An exciton in a polarizable monolayer in a magnetic field

The Rytova–Keldysh attraction with screening length r₀ = 1 is v = ∫₀^∞ e^(−t) dt/√(r² + t²). In excitonic units the relative motion in the continuum plane has H = −½∇² + V, with V = −v + 0.125r² for equal masses and zero pseudomomentum in a field B = 1. Enclose E, the third level with angular momentum m = 0.

Bounds are rounded outwards (lower ones down, upper ones up), and coefficients so as to lower each tangent and raise the parabola. Gaps and percentages come from the printed numbers.

Near 0, v ≈ ln(1.123/r) + r, and far out v ≈ 1/r − 1/r³. Since V ≥ −1/r, the Coulomb level with two nodes, n = 5/2, gives E ≥ −1²/(2·2.5²) = −2/25. V is convex in 1/r, so it lies above its tangent at r = 2.1, 1.587 − 3.065/r. Hence E ≥ 1.587 − 3.065²/(2·2.5²) ≥ 0.835. V is concave in r², so it lies below the parabola −0.448 + 0.1404r² that touches at r = 3. Its frequency is ω = √0.2808, so E ≤ −0.448 + 5ω ≤ 2.202.

Some values, each from the unrounded v:
r | r·v | V | tangent | parabola
0.08 | 0.217 | −2.71 | −36.7 | −0.447
0.3 | 0.470 | −1.55 | −8.63 | −0.435
0.7 | 0.673 | −0.901 | −2.79 | −0.379
1 | 0.755 | −0.630 | −1.48 | −0.308
2 | 0.881 | 0.0594 | 0.0545 | 0.114
3 | 0.930 | 0.815 | 0.565 | 0.816
4 | 0.955 | 1.76 | 0.821 | 1.80
7 | 0.982 | 5.98 | 1.15 | 6.43
10 | 0.991 | 12.4 | 1.28 | 13.6

Temple's E ≥ ⟨H⟩ − variance/(ρ − ⟨H⟩) needs a floor ρ under all but three levels of m = 0. The tangent at r = 2.6, with n = 7/2, gives 2.49 − 5.195²/(2·3.5²) ≥ 1.388, which is below E. Counting nodes in a staircase below V gives ρ = 3.02.

Lehmann's and Ritz's bounds from (1 + αr)exp(−αr), with a geometric sequence of α chosen afresh in each row. The moments (uncertified) are Ritz's, and the variance is that of the mixture with the highest Temple bound. Gaps are relative to the last ⟨v⟩.
functions | first α | ratio | ⟨r⟩ | ⟨v⟩ | variance | lower | upper | gap/⟨v⟩ | seconds, given the α
3 | 1.2 | 1.2 | 2.71 | 0.644 | 0.58 | 0.9 | 2.5 | 3.4 | 0.09
4 | 0.9 | 1.2 | 2.62 | 0.640 | 0.83 | 1.0 | 2.4 | 2.9 | 0.06
5 | 1 | 1.2 | 2.99 | 0.471 | 0.33 | 1.77 | 2.13 | 0.75 | 0.2
7 | 0.9 | 1.2 | 2.84 | 0.475 | 0.091 | 1.969 | 2.043 | 0.16 | 0.09
10 | 0.9 | 1.2 | 2.77 | 0.478 | 0.0088 | 2.0140 | 2.0213 | 0.015 | 0.1
14 | 1 | 1.2 | 2.77 | 0.477 | 0.0015 | 2.01941 | 2.02031 | 0.0019 | 0.2
19 | 0.7 | 1.2 | 2.77 | 0.477 | 1.8e-4 | 2.02003 | 2.02018 | 3.1e-4 | 0.2

So 2.02003 ≤ E ≤ 2.02018. Half of the variance comes from r < 5.0 with three functions, and from r < 5.0 with 19. Relative to ⟨v⟩, the earlier lower bounds fall short of the best upper one by 440% (Coulomb) and 248% (tangent).

Varying B:
B | tangent | parabola | lower | upper
0.35 | 0.1686 | 0.689 | 0.55373 | 0.55401
0.7 | 0.514 | 1.4947 | 1.32909 | 1.32975
1 | 0.835 | 2.202 | 2.02003 | 2.02018
1.4 | 1.276 | 3.155 | 2.9562 | 2.9586
2.8 | 2.881 | 6.538 | 6.3070 | 6.3137